Casimir bounds for Mn₁₃ as a gyroelongated hexagonal pyramid

All 13 sites are Mn²⁺ (s = 5/2). H = Σ J Sᵢ·Sⱼ over 30 bonds (model values, cm⁻¹):
J = 3 on the path 1–2–…–12, 1–6, 1–7, 1–8, 1–13, 2–8, 2–9, 2–13, 3–9, 3–10, 3–13, 4–10, 4–11, 4–13, 5–11, 5–12, 5–13, 6–12, 6–13, 7–12
Bound E₀, the lowest of its 1.3×10¹⁰ energies, by splitting H into solvable pieces.

Bounds are rounded outwards (lower ones down, upper ones up). Gaps, the slack and its shares come from the printed numbers.

If H is a sum of pieces, E₀ is at least the sum of their lowest eigenvalues. S(A) sums the spins on the sites A, so S(A)² = Σ s(s+1) + 2Σ Sᵢ·Sⱼ. Two such spins of sizes a and b, coupled to c (written a ⊗ b → c), have S(A)·S(B) = [c(c+1) − a(a+1) − b(b+1)]/2. Images are under the 12 symmetries generated by (2 6)(3 5)(7 8)(9 12)(10 11) and (1 2 3 4 5 6)(7 8 9 10 11 12).

Minimizing each bond, E₀ ≥ −30×3×(5/2)×(5/2 + 1) = −787.5. That would need S₁₃·S(1…6) = −6×8.75 = −52.5, below its minimum −40.

A star is a site with some of its neighbours. A linear program shares the couplings among stars:
  1.5 S₁₃·S(1…6) ≥ −1.5×(5/2)×(15 + 1) = −60
  1.5 S₁·S(2,6,7,8,13) ≥ −1.5×(5/2)×(25/2 + 1) = −50.625 [6 images]
  1.5 S₇·S(1,6,8,12) ≥ −1.5×(5/2)×(10 + 1) = −41.25 [6 images]
Pairs in several pieces get their full J: 2×1.5 = 3 on 1–2, 1–7, 1–13, 7–8 (and pairs equivalent by symmetry). So E₀ ≥ −60 − 6×50.625 − 6×41.25 = −611.25. No weights do better: ⟨Sᵢ·Sⱼ⟩ = −175/24 on 1–2; −6.25 on 1–7; −20/3 on 1–13; −7.5 on 7–8 (and images) obeys all such inequalities at this energy. But it makes S(1,2,13)² = 26.25 + 2×(−175/24 − 2×20/3) = −15, below its minimum 0.75.

Adding triangles:
  0.75 S₁·S(2,6) ≥ −0.75×(5/2)×(5 + 1) = −11.25; likewise S₂·S(1,3), S₃·S(2,4), S₄·S(3,5), S₅·S(4,6) and S₆·S(1,5)
  0.75 S(1,2,13)² ≥ 0.75×(1/2)×(3/2) = 0.5625; likewise S(1,6,13)², S(2,3,13)², S(3,4,13)², S(4,5,13)² and S(5,6,13)²
  1.5 S(1,7,8)² ≥ 1.5×(1/2)×(3/2) = 1.125; likewise S(2,8,9)², S(3,9,10)², S(4,10,11)², S(5,11,12)² and S(6,7,12)²
Pairs in several pieces get their full J: 1.5 + 2×0.75 = 3 on 1–2; 2×1.5 = 3 on 1–13 (and pairs equivalent by symmetry). Subtract the squares' s(s+1) terms, 40.5×8.75 = 354.375. So E₀ ≥ −6×11.25 + 6×0.5625 + 6×1.125 − 354.375 = −411.75. Bicliques such as S(1,2)·S(8,13) gain nothing.

S(A)², S(B)² and S(A)·S(B) commute, so mixed pieces are solvable too, bonded or not:
  0.85 S₁₃·S(1…6) + 0.18 S(1…6)² is least at 5/2 ⊗ 5 → 5/2: 0.85×(−15) + 0.18×30 = −7.35
  0.84 S₁·S(2,6,7,8,13) + 0.17 S(2,6,7,8,13)² is least at 5/2 ⊗ 11/2 → 3: 0.84×(−16.25) + 0.17×35.75 = −7.5725 [6 images]
  −0.3 S(1,2,8)·S(3,4,10) + 0.135 S(1,2,8)² + 0.135 S(3,4,10)² is least at 1/2 ⊗ 1/2 → 1: −0.3×0.25 + 0.135×0.75 + 0.135×0.75 = 0.1275 [6 images]
  −0.13 S(1,3,13)·S(5,8,9) + 0.02 S(1,3,13)² + 0.14 S(5,8,9)² is least at 15/2 ⊗ 5/2 → 10: −0.13×18.75 + 0.02×63.75 + 0.14×8.75 = 0.0625 [6 images]
  −0.07 S₇·S(1,2,5,11,13) + 0.03 S(1,2,5,11,13)² is least at 5/2 ⊗ 5/2 → 5: −0.07×6.25 + 0.03×8.75 = −0.175 [12 images]
  1.08 S₇·S(1,6,8,12) + 0.22 S(1,6,8,12)² is least at 5/2 ⊗ 6 → 7/2: 1.08×(−17.5) + 0.22×42 = −9.66 [6 images]
  −0.1 S(7,8)·S(2,3,13) + 0.055 S(7,8)² + 0.04 S(2,3,13)² is least at 0 ⊗ 1/2 → 1/2: −0.1×0 + 0.055×0 + 0.04×0.75 = 0.03 [12 images]
  −0.01 S₁·S₉ ≥ −0.01×(5/2)×(5/2) = −0.0625 [12 images]
Pairs in several pieces get their full J: 2×0.84 + 0.44 + 0.36 + 2×0.27 + 2×0.08 + 2×0.06 − 0.3 = 3 on 1–2; 0.36 + 0.34 + 2×0.06 + 0.04 − 2×0.13 − 2×0.3 = 0 on 1–3; 0.36 + 4×0.06 − 2×0.3 = 0 on 1–4; 1.08 + 0.84 + 0.44 + 0.34 + 2×0.27 + 0.06 − 0.07 − 0.1 − 0.13 = 3 on 1–7; 0.44 + 0.34 − 0.01 − 2×0.07 − 2×0.1 − 0.13 − 0.3 = 0 on 1–9; 0.28 + 2×0.06 − 0.1 − 0.3 = 0 on 1–10; 0.85 + 0.84 + 2×0.34 + 4×0.08 + 6×0.06 + 2×0.04 − 0.13 = 3 on 1–13; 2×1.08 + 0.34 + 0.28 + 2×0.11 = 3 on 7–8; 0.44 − 2×0.07 − 0.3 = 0 on 7–9; 2×0.34 + 2×0.06 − 2×0.07 − 4×0.1 − 2×0.13 = 0 on 7–13 (and pairs equivalent by symmetry). Subtract the squares' s(s+1) terms, 23.76×8.75 = 207.9. So E₀ ≥ −7.35 − 6×7.5725 + 6×0.1275 + 6×0.0625 − 12×0.175 − 6×9.66 + 12×0.03 − 12×0.0625 − 207.9 = −319.995.

Any state's mean energy bounds E₀ from above. A collinear state with 2, 4, 6, 7, 9, 11 down frustrates 1–8, 1–13, 2–9, 3–10, 3–13, 4–11, 5–12, 5–13, 6–7 and gives −21×18.75 + 9×18.75 = −225. In a coupled state Sᵢ acts as gᵢS(A) (projection theorem), with g = 1 at first. Joining A to B adds the energy K times the product S(A)·S(B), where K = Σ J gᵢgⱼ over the bonds between them:
  Align S(1,3,5) to 15/2: g = 1/3.
  Align S(2,4,6) to 15/2: g = 1/3.
  Align S(7,9,11) to 15/2: g = 1/3.
  Align S(8,10,12) to 15/2: g = 1/3.
  S(1,3,5) with S(2,4,6), 15/2 ⊗ 15/2 → 5: product (30 − 63.75 − 63.75)/2 = −48.75, K = 6×3×(1/3)×(1/3) = 2, energy −97.5; g scales by 1/2 and 1/2.
  S(7,9,11) with S(8,10,12), 15/2 ⊗ 15/2 → 2: product (6 − 63.75 − 63.75)/2 = −60.75, K = 6×3×(1/3)×(1/3) = 2, energy −121.5; g scales by 1/2 and 1/2.
  S(7…12) with S₁₃, 2 ⊗ 5/2 → 9/2: product (24.75 − 6 − 8.75)/2 = 5, K = 0, energy 0; g scales by (6 + 5)/24.75 = 4/9 and 5/9.
  S(1…6) with S(7…13), 5 ⊗ 9/2 → 1/2: product (0.75 − 30 − 24.75)/2 = −27, K = 12×3×(2/27)×(1/6) + 6×3×(1/6)×(5/9) = 19/9, energy −57.
So E₀ ≤ −97.5 − 121.5 − 57 = −276, with S = 1/2.

method | certified E₀ | relative gap to −290.00
30 bonds | ≥ −787.50 | 172%
+ 279 stars | ≥ −611.25 | 111%
+ 18 triangles | ≥ −411.75 | 42%
+ 24 bicliques | ≥ −411.75 | 42%
61 pieces as above | ≥ −320.00 | 10%
best mixed pieces found on pairs, ≤ 6 connected sites, stars or bicliques (0.2 s) | ≥ −318.07 | 9.7%
SDP, ⟨O†O⟩ ≥ 0 for O linear in the spins (11 moments, <0.1 s) | ≥ −341.26 | 18%
SDP, O quadratic (308 moments, 0.4 s) | ≥ −300.93 | 3.8%
collinear | ≤ −225.00 | 22%
coupled | ≤ −276.00 | 4.8%
matrix-product state (80 multiplets kept, S = 1/2, 7 s) | ≤ −290.00 | 0

Uncertified ⟨Sᵢ·Sⱼ⟩, averaged over images, in the matrix-product state (coupled state in brackets): −5.60 (−5.42) on 1–2, −0.84 (−0.33) on 1–7, −2.21 (−2.50) on 1–13, −6.61 (−6.75) on 7–8. The last split's slack, −290 + 319.995 = 29.995, divides among its pieces by how far their means in that state (from unrounded correlations) exceed their minima:
piece | mean | minimum | share with images
−0.3 S(1,2,8)·S(3,4,10) + 0.135 S(1,2,8)² + 0.135 S(3,4,10)² | 1.38 | 0.1275 | 25%
−0.13 S(1,3,13)·S(5,8,9) + 0.02 S(1,3,13)² + 0.14 S(5,8,9)² | 0.91 | 0.0625 | 17%
1.08 S₇·S(1,6,8,12) + 0.22 S(1,6,8,12)² | −8.96 | −9.66 | 14%
−0.1 S(7,8)·S(2,3,13) + 0.055 S(7,8)² + 0.04 S(2,3,13)² | 0.38 | 0.03 | 14%
−0.07 S₇·S(1,2,5,11,13) + 0.03 S(1,2,5,11,13)² | 0.17 | −0.175 | 14%
0.84 S₁·S(2,6,7,8,13) + 0.17 S(2,6,7,8,13)² | −6.96 | −7.5725 | 12%
−0.01 S₁·S₉ | −0.005 | −0.0625 | 2%
0.85 S₁₃·S(1…6) + 0.18 S(1…6)² | −6.83 | −7.35 | 2%